The lowest Pᵉ level of three bosons on a centre of charge 14, from its neighbours in Z

Three identical spinless bosons of unit mass and charge −1 move around a fixed charge Z = 14. In the continuum and in atomic units, H = Σᵢ(pᵢ²/2 − 14/rᵢ) + Σᵢ<ⱼ 1/rᵢⱼ. The sector Pᵉ has L = 1 and even parity, with multiplets at E₁ ≤ E₂ ≤ …. Separate calculations give lower bounds on E₁ for two other values of the attracting charge Z, and for each a trial state with kinetic energy at most T, ⟨Σ1/rᵢ⟩ at least A and repulsion at most B:
Z | E₁ ≥ | T | A | B
10 | −63.83100 | 63.83073 | 13.15707 | 3.90926
18 | −212.64230 | 212.64171 | 24.04573 | 7.53987
What do these prove about E₁ at Z = 14, with no new integrals?

Bounds are rounded outwards (lower ones down, upper ones up), with square roots rounded up and E₁/Z² down. Gaps come from the printed bounds.

E₁ is a minimum over states, so each row gives an upper bound T − 14A + B. Shrinking all lengths by s makes that s²T − s(14A − B), whose least value is −(14A − B)²/(4T).
From Z = 10: 14A − B = 180.28972, so E₁ ≤ −116.45899 as it stands, and E₁ ≤ −127.30695 at s ≈ 1.4122.
From Z = 18: 14A − B = 329.10035, so E₁ ≤ −116.45864 as it stands, and E₁ ≤ −127.33513 at s ≈ 0.7738.

Without repulsion the sector begins with 1s2p3p at −133.38889, so E₁ ≥ −(49/72)Z² ≥ −133.38889. Gaps below are measured from −127.33513, relative to the 6.05376 between these two.

1. In lengths 1/Z, H/Z² has a unit attracting charge and a positive repulsion of strength 1/Z. So E₁/Z² can only rise as Z falls, and E₁ ≥ (7/9)² × (−212.64230) ≥ −128.63547, a gap of 21%.
2. A minimum of linear functions of Z is concave, and lies above its chords. As 14 = (1/2)·10 + (1/2)·18, E₁ ≥ (1/2)(−63.83100) + (1/2)(−212.64230) ≥ −138.23665, a gap of 180%. Even −(49/72)Z² alone would lose (49/72) × 4 × 4 = 10.9 to this chord, against the 10.9 lost here.
3. Likewise E₁/Z² is concave in 1/Z. As 1/14 = (5/14)/10 + (9/14)/18, E₁ ≥ 196[(5/14)(−0.63831000) + (9/14)(−0.65630340)] ≥ −127.37593, a gap of 0.67%.
4. By the dilation above, √(−E₁) is a maximum of the linear functions (ZA − B)/(2√T), so it's convex in Z. Then √(−E₁) ≤ (1/2) × 7.9894306 + (1/2) × 14.5822598, and E₁ ≥ −127.37031, a gap of 0.58%.
5. Its slope never exceeds the limit √(49/72), so Z = 10 alone gives √(−E₁) ≤ 7.9894306 + 4 × 0.8249580, and E₁ ≥ −127.44746, a gap of 1.9%.

Thus −127.37031 ≤ E₁ ≤ −127.33513, by step 4. Uncertified, an interpolation of separate variational energies at Z = 4, 6, 10 and 18 gives E₁ ≈ −127.34755, and step 4 with those energies as inputs gives −127.36990. So of the gap of 0.03518, about 0.01242 is in the borrowed trial state, 0.02235 in the chord and 0.00041 in the given lower bounds.